Classical Heisenberg spins on the simple cubic lattice, with J₁, J₂ and J₄

The infinite simple cubic lattice consists of the integer points (x, y, z), with metric R² = x² + y² + z². Each site has a classical unit vector S in three dimensions, and H = Σ J Sᵢ·Sⱼ, counting each pair once, with couplings labelled by symmetry class.

class | R² | example | pairs per site
1 | 1 | (0,0,0) to (1,0,0) | 3
2 | 2 | (0,0,0) to (1,1,0) | 6
4 | 4 | (0,0,0) to (2,0,0) | 3

Bound the ground-state energy per site, E₀, for (J₁, J₂, J₄) = (10, 3, 1), (−12, 2, 1), (20, 4, −3) and (10, 6, 1).

The Luttinger–Tisza method relaxes |S| = 1 on every site to ⟨|S|²⟩ = 1 on average. The energy is then a quadratic form in Fourier modes, so E₀ ≥ min λ(k), where λ is Λ = ½ Σ J e^(ik·r), summed over the separations r. Here k·r = ux + vy + wz.
Λ = J₁(cos u + cos v + cos w) + 2J₂(cos u cos v + cos u cos w + cos v cos w) + J₄(cos 2u + cos 2v + cos 2w)

Symmetric points of the zone give:
k₁ = (0°, 0°, 0°): 3J₁ + 6J₂ + 3J₄
k₂ = (180°, 0°, 0°): J₁ − 2J₂ + 3J₄
k₃ = (180°, 180°, 0°): 3J₄ − J₁ − 2J₂
k₄ = (180°, 180°, 180°): 6J₂ + 3J₄ − 3J₁

For (10, 3, 1), in terms of each class's mean C = ⟨Sᵢ·Sⱼ⟩, the energy per site is E = 30C₁ + 18C₂ + 3C₄ ≥ −51. A squared sum of the spins a, b, c, … of a cluster is never negative, and averaging it over the cluster's symmetry images constrains these means. Brackets give the classes of its pairs.
On the square a (0,0,0), b (1,0,0), c (0,1,0), d (1,1,0) [ab, ac, bd, cd in class 1; ad, bc in 2], ⟨|a + b + c + d|²⟩ = 4 + 8C₁ + 4C₂, so L₁ = 1 + 2C₁ + C₂ ≥ 0.
On the centred octahedron a (0,0,−1), b (0,−1,0), c (−1,0,0), d (0,0,0), e (1,0,0), f (0,1,0), g (0,0,1) [ad, bd, cd, de, df, dg in 1; ab, ac, ae, af, bc, be, bg, cf, cg, ef, eg, fg in 2; ag, bf, ce in 4], ⟨|a + b + c + 3d + e + f + g|²⟩ = 15 + 36C₁ + 24C₂ + 6C₄, so L₂ = 5 + 12C₁ + 8C₂ + 2C₄ ≥ 0. So E + 27/2 = 6L₁ + (3/2)L₂ ≥ 0.
In floating point, λ = 51, 7, −13, −9 at the symmetric points. A numerical search suggests the line k = (180°, 180°, q). Along it, with t = cos q, λ = 2t² − 2t − 13, which is least at t = 1/2, where it is −27/2. The least found is −27/2, at k = (180°, 180°, 60°).
Coplanar spins at azimuth k·r on the site at r, with k = (180°, 180°, 60°), all at polar angle 90° (as whenever none is given), have C = (−1/2, 0, 1/2) and E = −27/2. So E₀ = −27/2. Relative to the size of the upper bound, the gaps were 278% (bonds) and 0 (squares). The lower bound used only ⟨|S|²⟩ = 1, so it holds for every mode. The uniform mode has eigenvalue 51, so at magnetization M, E ≥ −27/2 + (129/2)M², and a field h ≥ 129, which adds −hM, saturates the spins.

For (−12, 2, 1), E = −36C₁ + 12C₂ + 3C₄ ≥ −51.
On (0,0,0), (1,0,0), (2,0,0) [ab, bc in 1; ac in 4], ⟨|2b − a − c|²⟩ = 6 − 8C₁ + 2C₄, so L₃ = 3 − 4C₁ + C₄ ≥ 0.
On the sites of L₁, ⟨|a − b − c + d|²⟩ = 4 − 8C₁ + 4C₂, so L₄ = 1 − 2C₁ + C₂ ≥ 0. So E + 21 = 3L₃ + 12L₄ ≥ 0.
Here λ = −21, −13, 11, 51 at the symmetric points. The least found is −21, at k₁.
Collinear spins with k = (0°, 0°, 0°) have C = (1, 1, 1) and E = −21. So E₀ = −21. The gaps were 143% (bonds) and 0 (squares).

For (20, 4, −3), E = 60C₁ + 24C₂ − 9C₄ ≥ −93. Better, E + 45 = 24L₁ + 12(1 + C₁) + 9(1 − C₄) ≥ 0.
Here λ = 75, 3, −37, −45 at the symmetric points. The least found is −45, at k₄.
Collinear spins with k = (180°, 180°, 180°) have C = (−1, 1, 1) and E = −45. So E₀ = −45. The gaps were 107% (bonds) and 0 (squares).

For (10, 6, 1), E = 30C₁ + 36C₂ + 3C₄ ≥ −69.
On the regular tetrahedron a (0,0,0), b (1,1,0), c (1,0,1), d (0,1,1) [all pairs in class 2], ⟨|a + b + c + d|²⟩ = 4 + 12C₂, so L₅ = 1 + 3C₂ ≥ 0.
On a (0,−1,0), b (−1,0,0), c (0,0,0), d (1,0,0), e (0,1,0), f (0,0,1) [ac, bc, cd, ce, cf in 1; ab, ad, af, be, bf, de, df, ef in 2; ae, bd in 4], ⟨|a + b + 2c + d + e + 2f|²⟩ = 12 + 24C₁ + 24C₂ + 4C₄, so L₆ = 3 + 6C₁ + 6C₂ + C₄ ≥ 0. So E + 19 = 6L₁ + 4L₅ + 3L₆ ≥ 0.
Here λ = 69, 1, −19, 9 at the symmetric points. The least found is −19, at k₃.
Collinear spins with k = (180°, 180°, 0°) have C = (−1/3, −1/3, 1) and E = −19. So E₀ = −19. The gaps were 263% (bonds) and 0 (squares).